Exactly solvable pieces for the spin-1/2 Heisenberg model on a bond-depleted hyperkagome lattice, J = (−1, 2/3)

Spins 1/2 sit on an infinite hyperkagome lattice with 1/4 of its bonds removed. Its 3D cell has six sites (A1 to A3, B1 to B3), and B2(−1,0,0) is B2 shifted by (−1,0,0) cells. Each cell's nine bonds form two symmetry classes:
class 1, J₁ = −1: A1–B1, A1–B2(−1,0,0), A2–B1(0,−1,0), A2–B3, A3–B2, A3–B3(1,1,1) (making chains)
class 2, J₂ = 2/3: A1–A2, A1–A3, A2–A3 (making triangles)
H = Σ J Sᵢ·Sⱼ counts each bond once, with ħ = 1. Bound the ground-state energy per site, e.

Decimal bounds are rounded outwards (lower ones down, upper ones up). Gaps and percentages come from the printed numbers.

Let cₖ be the mean of ⟨S·S⟩ over class k. The classes have 1 and 1/2 bonds per site, so e = −c₁ + (1/3)c₂. An operator inequality on a small piece, averaged over its symmetry copies, constrains c₁ and c₂ in any state. Minimizing e under such constraints gives a lower bound. A piece's sites are numbered as listed, and a sum of spins shares its letter with its quantum number.

Single bonds allow −3/4 ≤ c₁, c₂ ≤ 1/4, so e ≥ −1/2, with the optimum c = (1/4, −3/4).

Stars.
(a) On the two-arm star {A1, A2, A3}, K = S₂+S₃ and T = S₁+K give S₁·K = (1/2)T(T+1) − (1/2)K(K+1) − 3/8, with minimum −1 at (K, T) = (1, 1/2) (next 0 at (0, 1/2), then 1/2 at (1, 3/2)). Its two bonds of class 2 give 2c₂ ≥ −1, which the last optimum's −3/2 violates.
By c₁ ≤ 1/4 and (a), e = (−c₁) + (1/6)(2c₂) ≥ −1/4 − 1/6 = −5/12, now at c = (1/4, −1/2).

Simplices.
(b) On the triangle {A1, A2, A3}, T = S₁+S₂+S₃ gives S₁·S₂ + S₁·S₃ + S₂·S₃ = (1/2)T(T+1) − 9/8, with minimum −3/4 at T = 1/2 (next 3/4 at 3/2). Its three bonds of class 2 give 3c₂ ≥ −3/4, which the last optimum's −3/2 violates.
By c₁ ≤ 1/4 and (b), e = (−c₁) + (1/9)(3c₂) ≥ −1/4 − 1/12 = −1/3, now at c = (1/4, −1/4).

Pieces with weighted inner bonds.
(c) On the tailed triangle {A1, B1, A2, A3}, K = S₃+S₄, L = S₂+K and T = S₁+L give 2S₁·L + S₃·S₄ = T(T+1) − L(L+1) + (1/2)K(K+1) − 3/2, with minimum −9/4 at (K, L, T) = (0, 1/2, 0) and (1, 3/2, 1) (next −5/4 at (1, 1/2, 0)). Its bonds 1–2 (class 1) and 1–3, 1–4, 3–4 (class 2), counted with their weights, give 2c₁ + 5c₂ ≥ −9/4, which the last optimum's −3/4 satisfies.
They gain nothing, as c = (1/4, −1/4) still satisfies all 5 inequalities kept for these pieces. The others aren't listed here.

Trial states give upper bounds.
Point the spins in a plane, with A1 at 0°, A2 at 120°, A3 at 240°, B1 at 0°, B2 at 240°, B3 at 120°, and turn them by 240°, 240° and 0° per cell along the three axes. Then c₁ = (1/4)cos 0° and c₂ = (1/4)cos 120°, so e ≤ −7/24 < −0.2916.
Put A3 and B2 down and A1, A2, B1 and B3 up, reversing with each step along the first axis. Then 0 of 6 and 2 of 3 bonds are antiparallel, so c = (1/4, −1/12) and e ≤ −5/18 < −0.2777.
On each antiparallel bond, with i up and j down, now apply exp(−2iθ SˣᵢSʸⱼ), and write s = sin θ, u = cos θ. These gates commute, and a partner of spin S shortens a site's mean spin by u^(2S). Summing 2S over a site's partners gives m = 1 (A1, A2), 2 (A3) and 0 (B1, B2, B3). With g = uᵐ⁻¹, a gated bond's ⟨S·S⟩ is multiplied by gᵢgⱼ + s(gᵢ + gⱼ), and any other's by u^(2S) for each partner that its ends don't share:
  c₁ = (1/6)u + (1/12)u²
  c₂ = 1/12 − (1/6)u − (1/6)s − (1/6)su
At s = 0.26, c ≈ (0.2386, −0.1628) and e ≤ −0.2928.

Each row keeps the pieces above it, except in the last column. Gaps run from the exact fractions above to the −0.2928 of the gated state, relative to its magnitude.
pieces added | inequalities kept for these pieces (the strongest for each left side) | e ≥ | gap | e ≥ from these and single bonds
single bonds | 4 | −0.5000 | 71% | −0.5000
stars | 5 | −0.4167 | 42% | −0.4167
simplices | 1 | −0.3334 | 14% | −0.3334
pieces with weighted inner bonds | 5 | −0.3334 | 14% | −0.4334
The last column also rests on:
  for pieces with weighted inner bonds, e = (17/15)(−c₁) + (1/15)(2c₁ + 5c₂) ≥ −17/60 − 3/20 = −13/30
Of the inequalities kept in all rows together, eight aren't printed above, as no bound in the table needs them.

So −0.3334 ≤ e ≤ −0.2928. The gated state leaves slack 0.0114 in c₁ ≤ 1/4 and 0.2616 in (b). Multiplied by 1 and 1/9, that is 28% and 72% of the gap of 0.0406. With e ≤ −0.2928, the inequalities above force c₁ ≥ 0.209; −0.250 ≤ c₂ ≤ −0.128.